The ground-state spin of Fe₇ as a sulfide-bridged trigonal prism with one end capped

Sites 1, 2, 3, 4 are Fe³⁺ (s = 5/2); sites 5, 6, 7 are Fe²⁺ (s = 2). H = Σ J Sᵢ·Sⱼ over 12 bonds (model values, cm⁻¹):
J = 400 on 2–3, 2–4, 3–4
J = 300 on 1–2, 1–3, 1–4
J = 200 on 2–5, 3–6, 4–7
J = 150 on 5–6, 5–7, 6–7
Without diagonalizing, which total spin from 0 to 16 has the least energy E(S)? M is the total Sᶻ.

Bounds are rounded outwards (lower ones down, upper ones up). Differences and the percentage come from the printed bounds.

Lieb–Mattis fails on the loop 1–2–3–1, with its 3 antiferromagnetic bonds. A best collinear state turns 3, 4, 5 down and frustrates 1–2, 3–4, 6–7, for an energy −17925 + 2×4975 = −7975 and |M| = 2.

S(A) sums the spins on the sites A, and a ⊗ b → c gives the sizes of two spins and of their sum. In a coupled state Sᵢ acts as gᵢS(A) (projection theorem), with g = 1 at first. Joining A to B adds the energy K times the product S(A)·S(B), where K = Σ J gᵢgⱼ over the bonds between them:
  Align S(1,6) to 9/2: g = 4/9 for s = 2 and 5/9 for s = 5/2.
  Align S(2,7) to 9/2: g = 4/9 for s = 2 and 5/9 for s = 5/2.
  Align S(4,5) to 9/2: g = 4/9 for s = 2 and 5/9 for s = 5/2.
  S(2,7) with S(4,5), 9/2 ⊗ 9/2 → 0: product (0 − 24.75 − 24.75)/2 = −24.75, K = 400×(5/9)×(5/9) + 2×200×(4/9)×(5/9) + 150×(4/9)×(4/9) = 6800/27, energy −18700/3.
  S(1,6) with S₃, 9/2 ⊗ 5/2 → 2: product (6 − 24.75 − 8.75)/2 = −13.75, K = 300×(5/9) + 200×(4/9) = 2300/9, energy −31625/9.
So min E ≤ −18700/3 − 31625/9 = −87725/9, with S = 2 carried by S(1,3,6). A matrix-product state certifies E(1) ≤ −10222. Any sector with a lower bound above that is out.

Split H − 900M into solvable pieces, whose minima add up to a lower bound. M′ is a piece's own M:
  200 S₂·S₅ − 300M′ is least at 5/2 ⊗ 2 → 1/2: 200×(−7) − 300×(1/2) = −1550; likewise S₃·S₆ and S₄·S₇
  50 S(2,3,4)² is least at spin 1/2: 50×0.75 = 37.5
  75 S(5,6,7)² − 600M′ is least at spin 3: 75×12 − 600×3 = −900
  150 S(1,2,3,4)² − 600M′ is least at spin 1: 150×2 − 600×1 = −300
Bonds in several pieces get their full J: 300 + 100 = 400 on 2–3 (and bonds equivalent by symmetry). The pieces' fields total 600 on 1; 600 + 300 = 900 on 2…7. The field missing on single spins costs at most 300×(5/2) = 750. Subtract the squares' s(s+1) terms, 7912.5. The sum is −3×1550 + 37.5 − 900 − 300 − 750 − 7912.5 = −14475, so at M = S, E(S) ≥ −14475 + 900S. That reaches −10222 at S ≈ 4.73, and excludes S ≥ 5.

A moment bound minimizes ⟨H⟩ requiring only ⟨O†O⟩ ≥ 0 for spin polynomials O of a given degree (at degree 3, scalars and vectors on connected sites), and that S² acts as S(S+1) in the moments used. Optimality adds two facts about a sector's lowest state: ⟨[H, Sᵢ·Sⱼ×Sₖ]⟩ = 0, and ⟨[O, [H, O]]⟩ ≥ 0 for O = Σ c Sᵢ·Sⱼ. Certified bounds on E(S) (costs are for S = 1), with a dash where one wasn't run:
S | multiplets | degree 1 (6 moments, <0.1 s) ≥ | degree 2 (56, <0.1 s) ≥ | + optimality (56, 0.1 s) ≥ | + degree 3 (286, 0.4 s) ≥ | trial ≤
0 | 381 | −11640 | −10297 | −10246 | −10085 | −10044
1 | 1090 | −11849 | −10431 | −10389 | −10250 | −10222
2 | 1650 | −11771 | −10369 | −10341 | −10223 | −10191
3 | 1995 | −11503 | −10093 | – | – | –
4 | 2105 | −11046 | −9573 | – | – | –
The spins not listed are already excluded.

Degree 1 removes none; degree 2 removes S = 3 and 4; optimality removes none; degree 3 removes S = 0. E(1) is enclosed to 28 cm⁻¹ (0.27% of 10222). The bounds don't decide between S = 1 and 2. The trial energy for S = 2 is 31 cm⁻¹ above that for 1, and E(2) is enclosed to 32.

Uncertified mean ⟨Sᶻᵢ⟩ at M = S = 1 in the last relaxation (trial state in brackets): 1.63 (1.63) on {1}, −0.36 (−0.36) on {2,3,4}, 0.16 (0.15) on {5,6,7}. Over all sites they add up to M, apart from rounding.